Exactly solvable pieces for the spin-1/2 Heisenberg model on a planar tiling (3⁸; 3².4; 3².4.3².4.3².4.3².4), J = (1/3, −1, 2/3)

Spins 1/2 sit on an infinite planar tiling with the polygons (3⁸; 3².4; 3².4.3².4.3².4.3².4) around its vertices. Its 2D cell has six sites (A, B, C1 to C4), and B(1,0) is B shifted by (1,0) cells. Each cell's 16 bonds form three symmetry classes:
class 1, J₁ = 1/3: A–B, A–B(1,0), A–B(0,−1), A–B(1,−1) (making a connected net)
class 2, J₂ = −1: A–C1, A–C1(1,0), A–C2, A–C2(1,0), A–C3, A–C3(0,−1), A–C4, A–C4(0,−1) (making a connected net)
class 3, J₃ = 2/3: B–C1(0,1), B–C2, B–C3, B–C4(−1,0) (making four-arm stars)
H = Σ J Sᵢ·Sⱼ counts each bond once, with ħ = 1. Bound the ground-state energy per site, e.

Decimal bounds are rounded outwards (lower ones down, upper ones up). Gaps and percentages come from the printed numbers.

Let cₖ be the mean of ⟨S·S⟩ over class k. The classes have 2/3, 4/3 and 2/3 bonds per site, so e = (2/9)c₁ − (4/3)c₂ + (4/9)c₃. An operator inequality on a small piece, averaged over its symmetry copies, constrains c₁, c₂ and c₃ in any state. Minimizing e under such constraints gives a lower bound. A piece's sites are numbered as listed, and a sum of spins shares its letter with its quantum number.

Single bonds allow −3/4 ≤ c₁, c₂, c₃ ≤ 1/4, so e ≥ −5/6, with the optimum c = (−3/4, 1/4, −3/4).

Stars.
(a) On the four-arm star {B, C2, C3, C1(0,1), C4(−1,0)}, K = S₂+S₃+S₄+S₅ and T = S₁+K give S₁·K = (1/2)T(T+1) − (1/2)K(K+1) − 3/8, with minimum −3/2 at (K, T) = (2, 3/2) (next −1 at (1, 1/2), then 0 at (0, 1/2)). Its four bonds of class 3 give 4c₃ ≥ −3/2, which the last optimum's −3 violates.
(b) On the eight-arm star {B, A, C2, C3, A(−1,0), A(0,1), C1(0,1), C4(−1,0), A(−1,1)}, K = S₂+…+S₉ and T = S₁+K give S₁·K = (1/2)T(T+1) − (1/2)K(K+1) − 3/8, with minimum −5/2 at (K, T) = (4, 7/2) (next −2 at (3, 5/2), then −3/2 at (2, 3/2)). Its bonds 1–2, 1–5, 1–6, 1–9 (class 1) and 1–3, 1–4, 1–7, 1–8 (class 3) give 4c₁ + 4c₃ ≥ −5/2, which the last optimum's −6 violates.
By c₂ ≤ 1/4, (a) and (b), e = (4/3)(−c₂) + (1/18)(4c₃) + (1/18)(4c₁ + 4c₃) ≥ −1/3 − 1/12 − 5/36 = −5/9, now at c = (−1/4, 1/4, −3/8).

Simplices.
(c) On the triangle {A, B, C3}, T = S₁+S₂+S₃ gives S₁·S₂ + S₁·S₃ + S₂·S₃ = (1/2)T(T+1) − 9/8, with minimum −3/4 at T = 1/2 (next 3/4 at 3/2). Its bonds 1–2 (class 1), 1–3 (class 2) and 2–3 (class 3) give c₁ + c₂ + c₃ ≥ −3/4, which the last optimum's −3/8 satisfies.
They gain nothing, as c = (−1/4, 1/4, −3/8) still satisfies the one inequality kept for these pieces.

Complete multipartite pieces.
(d) On the square {A, A(1,0), B(1,0), B(1,−1)} (opposite corners first), K = S₁+S₂, L = S₃+S₄ and T = K+L give K·L = (1/2)T(T+1) − (1/2)L(L+1) − (1/2)K(K+1), with minimum −2 at (K, L, T) = (1, 1, 0) (next −1 at (1, 1, 1)). Its four bonds of class 1 give 4c₁ ≥ −2, which the last optimum's −1 satisfies.
They gain nothing, as c = (−1/4, 1/4, −3/8) still satisfies all 6 inequalities kept for these pieces. The others aren't listed here.

Pieces with weighted inner bonds gain nothing, as c = (−1/4, 1/4, −3/8) still satisfies all 46 inequalities kept for these pieces, which aren't listed here.

Trial states give upper bounds.
Put B down and A, C1, C2, C3 and C4 up in every cell. Then 4 of 4, 0 of 8 and 4 of 4 bonds are antiparallel, so c = (−1/4, 1/4, −1/4) and e ≤ −1/2 = −0.5.
On each antiparallel bond of class 3, with i up and j down, now apply exp(−2iθ SˣᵢSʸⱼ), and write s = sin θ, u = cos θ. These gates commute, and a partner of spin S shortens a site's mean spin by u^(2S). Summing 2S over a site's partners gives m = 0 (A), 4 (B) and 1 (C1, C2, C3, C4). With g = uᵐ⁻¹, a gated bond's ⟨S·S⟩ is multiplied by gᵢgⱼ + s(gᵢ + gⱼ), and any other's by u^(2S) for each partner that its ends don't share:
  c₁ = −(1/4)u⁴
  c₂ = (1/4)u
  c₃ = −(1/4)u³ − (1/4)s − (1/4)su³
At s = 0.22, c ≈ (−0.2264, 0.2439, −0.3381) and e ≤ −0.5257.

Each row keeps the pieces above it, except in the last column. Gaps run from the exact fractions above to the −0.5257 of the gated state, relative to its magnitude.
pieces added | inequalities kept for these pieces (the strongest for each left side) | e ≥ | gap | e ≥ from these and single bonds
single bonds | 6 | −0.8334 | 59% | −0.8334
stars | 15 | −0.5556 | 5.7% | −0.5556
simplices | 1 | −0.5556 | 5.7% | −0.7223
complete multipartite pieces | 6 | −0.5556 | 5.7% | −0.7778
pieces with weighted inner bonds | 46 | −0.5556 | 5.7% | −0.5667
The last column also rests on:
  −3c₁ − 6c₂ + 2c₃ ≥ −7/4, from weights 1 (2–3, 2–4) and −3 (1–2, 1–3, 1–4) on the braced square {A, B, C2, C3}
  8c₁ + 4c₂ + 8c₃ ≥ −4, from weights 2 (1–2, 1–3, 1–4, 1–5, 1–6, 1–7, 1–8, 1–9) and 1 (2–3, 4–5, 6–7, 8–9) on the four-triangle windmill {B, A, C2, C3, A(0,1), A(−1,0), C4(−1,0), C1(0,1), A(−1,1)}
  for simplices, e = (14/9)(−c₂) + (2/9)c₃ + (2/9)(c₁ + c₂ + c₃) ≥ −7/18 − 1/6 − 1/6 = −13/18
  for complete multipartite pieces, e = (4/3)(−c₂) + (4/9)c₃ + (1/18)(4c₁) ≥ −1/3 − 1/3 − 1/9 = −7/9
  for pieces with weighted inner bonds, e = (56/45)(−c₂) + (2/45)(−3c₁ − 6c₂ + 2c₃) + (2/45)(8c₁ + 4c₂ + 8c₃) ≥ −14/45 − 7/90 − 8/45 = −17/30
Of the inequalities kept in all rows together, 62 aren't printed above, as no bound in the table needs them.

So −0.5556 ≤ e ≤ −0.5257. The gated state leaves slack 0.0061 in c₂ ≤ 1/4, 0.1476 in (a) and 0.2420 in (b). Multiplied by 4/3, 1/18 and 1/18, that is 27%, 27% and 45% of the gap of 0.0299 (99% in all, owing to rounding). With e ≤ −0.5257, single bonds and the lettered inequalities force −0.385 ≤ c₁ ≤ −0.115; c₂ ≥ 0.227; −0.375 ≤ c₃ ≤ −0.240.

Varying J₁ alone also uses:
  4c₁ ≥ −3/2, from equal weights on the four-arm star {A, B, B(1,0), B(0,−1), B(1,−1)}
The bound is then a broken line:
J₁ | optimal c | e ≥
0 to 2/3 | (−1/4, 1/4, −3/8) | −1/2 − (1/6)J₁
2/3 to 2 | (−3/8, 1/4, −1/4) | −4/9 − (1/4)J₁